A moment bootstrap for the t–J model on the sawtooth chain at n = 3/8

Spin-½ electrons move on an infinite one-dimensional lattice with sites A and B in each cell, and the operators c are projected so that no site is doubly occupied. Each cell's bonds, with the far end's cell offset in brackets, are of two types:
  α (base): A–A(1), with t = −1, J = 0.4
  β (teeth): A–B, B–A(1), with t = −1.4, J = 0.78
Coordination numbers are 4 for A, and 2 for B.

  H = Σ_bonds [−t T_ij + J(S_i·S_j − (1/4) n_i n_j)],

with T_ij = Σ_σ (c†_iσ c_jσ + h.c.), n_i = n_i↑ + n_i↓ and S_i the spin at i. There are n = 3/8 electrons per site, or 3/4 per cell, and e is the ground-state energy per site. Which families of operators raise the lower bound on e most?

Bounds on e are rounded outwards (lower ones down, upper ones up). Gaps and percentages come from the rounded bounds.

For any operators O_a, the matrix ⟨O_a† O_b⟩ is positive semidefinite. The expectation values (moments) of a ground state averaged over the symmetries of H obey this. So the least energy of all symmetric moments that do, and that have the given density, is a lower bound, which a sum of squares certifies. Sites are named by position, so B1 is site B of cell 1. The equations of motion
  [c↑(A1), H] = [c↑(A0) + c↑(A2)] + 1.4 [c↑(B0) + c↑(B1)] − 0.1 [n(A0) + n(A2)] c↑(A1) + 0.2([S(A0) + S(A2)]·σ c(A1))↑ − 0.5 n(A1) [c↑(A0) + c↑(A2)] + (S(A1)·σ [c(A0) + c(A2)])↑ − 0.195 [n(B0) + n(B1)] c↑(A1) + 0.39([S(B0) + S(B1)]·σ c(A1))↑ − 0.7 n(A1) [c↑(B0) + c↑(B1)] + 1.4(S(A1)·σ [c(B0) + c(B1)])↑,
  [c↑(B0), H] = 1.4 [c↑(A0) + c↑(A1)] − 0.195 [n(A0) + n(A1)] c↑(B0) + 0.39([S(A0) + S(A1)]·σ c(B0))↑ − 0.7 n(B0) [c↑(A0) + c↑(A1)] + 1.4(S(B0)·σ [c(A0) + c(A1)])↑
suggest which O to try, with σ the Pauli matrices.

Positive density matrices on single bonds, kept throughout, give e ≥ −1.489950. At that optimum the amplitudes g = ⟨c†_i↑ c_j↑⟩ around site A have Σg² = 2 × 0.249995² + 2 × 0.176778² ≈ 0.187, about at Pauli's limit ⟨n↑⟩(1 − ⟨n↑⟩) = 0.249995 × 0.750005 ≈ 0.187. Operators are taken from windows: those of radius 0 to 6, counted in bonds, around the site B0 hold 1, 3, 7, 11, 15, 19 and 23 sites. Taking as O every c_i and c†_i in the largest window gives −0.922977. That optimum has Σg² = 2 × 0.106² + 2 × 0.095² ≈ 0.041. The site is empty, spin up or spin down with probabilities 0.540, 0.230 and 0.230, and Cauchy–Schwarz limits Σg² to 0.540 × 0.230 ≈ 0.124.

Upper bounds come from trial states. Uncorrelated sites, filled at random, have energy about −0.034453. A Fermi sea with one fixed spin direction on each site (a net spin of 0.19 per site) gives e ≤ −0.744682. Matrix-product states of bond dimension 16, 40 and 96 give e ≤ −0.744790, −0.744796 and −0.744797, the last with Sᶻ = 3/8 per cell. A gap is the distance from a lower bound to −0.744797, relative to the energy −0.034453 + 0.744797 = 0.710344 gained over the uncorrelated sites.

Each round now tries every remaining family and keeps the best. One-site operators fill the window of radius 3, and the others that of radius 2, which has 9 bonds. Here a pair i, j is a bond; a triple i, j, k is any three connected sites; l is two bonds from i; ñ_i = n_i − 2/3. Adjoints and all spin components are included. The 5-site ρ is the density matrix of the sites A0 B0 A1 B1 A2. A ground state also has ⟨[H, O]⟩ = 0, which is tried for number-conserving O of low degree whose equation needs no new moments. Each entry is the rise of the rounded lower bound, in percent of the distance 0.178180 from −0.922977 to the upper bound, and 0 stands for anything under 0.05.
family | new moments at first | round 1 | round 2
{n_i, S_i, c†_i c_j} | 106 | 91.3 | 0.2
c_i c_j | 28 | 0 | 0
ñ_i c_j | 112 | 8.8 | 0
S_i c_j | 150 | 56.8 | 0.2
ñ_i ñ_j | 16 | 0 | 0
c†_i c_j c_k | 679 | 11.9 | 0.3
ñ_i ñ_j c_k | 313 | 8.7 | 0
c_i c_j c_k | 182 | 0 | 0
c†_i c_l | 47 | 0 | 0
c_i c_l | 34 | 0 | 0
ñ_i c_l | 129 | 0 | 0
5-site ρ | 314 | 99.6 | kept
⟨[H, O]⟩ = 0 | 0 | no equations | 0
Most of what {n_i, S_i, c†_i c_j} offered in round 1 is also supplied by 5-site ρ. Most of what S_i c_j offered in round 1 is also supplied by 5-site ρ.

In the ladder each row adds to those above it. The last columns are some uncertified means at one optimum. Sums and limits use their unrounded values.
added | moments | largest matrix | seconds for this solve alone | lower bound | gap | T_ij on α | S_i·S_j on α | T_ij on β | S_i·S_j on β | n_i n_j on β | Σg² | its Cauchy–Schwarz limit
bonds only | 8 | 2 | <0.1 | −1.489950 | 105% | −1.000 | 0.000 | −0.707 | 0.000 | 0.000 | 0.187 | 0.125
c_i | 38 | 23 | <0.1 | −0.922977 | 25% | −0.425 | −0.185 | −0.379 | −0.126 | 0.168 | 0.041 | 0.124
5-site ρ | 352 | 30 | 0.3 | −0.745564 | 0.11% | −0.617 | 0.046 | −0.312 | 0.023 | 0.092 | 0.060 | 0.125
c†_i c_j c_k | 923 | 89 | 2 | −0.744960 | 0.023% | −0.497 | 0.047 | −0.355 | 0.024 | 0.094 | 0.047 | 0.125

From the bound −0.744960 after round 2, leaving out 5-site ρ costs 0.156840; c†_i c_j c_k costs 0.000604; c_i costs 0.000553.

Result: −0.744960 ≤ e ≤ −0.744797, a gap of 0.023%.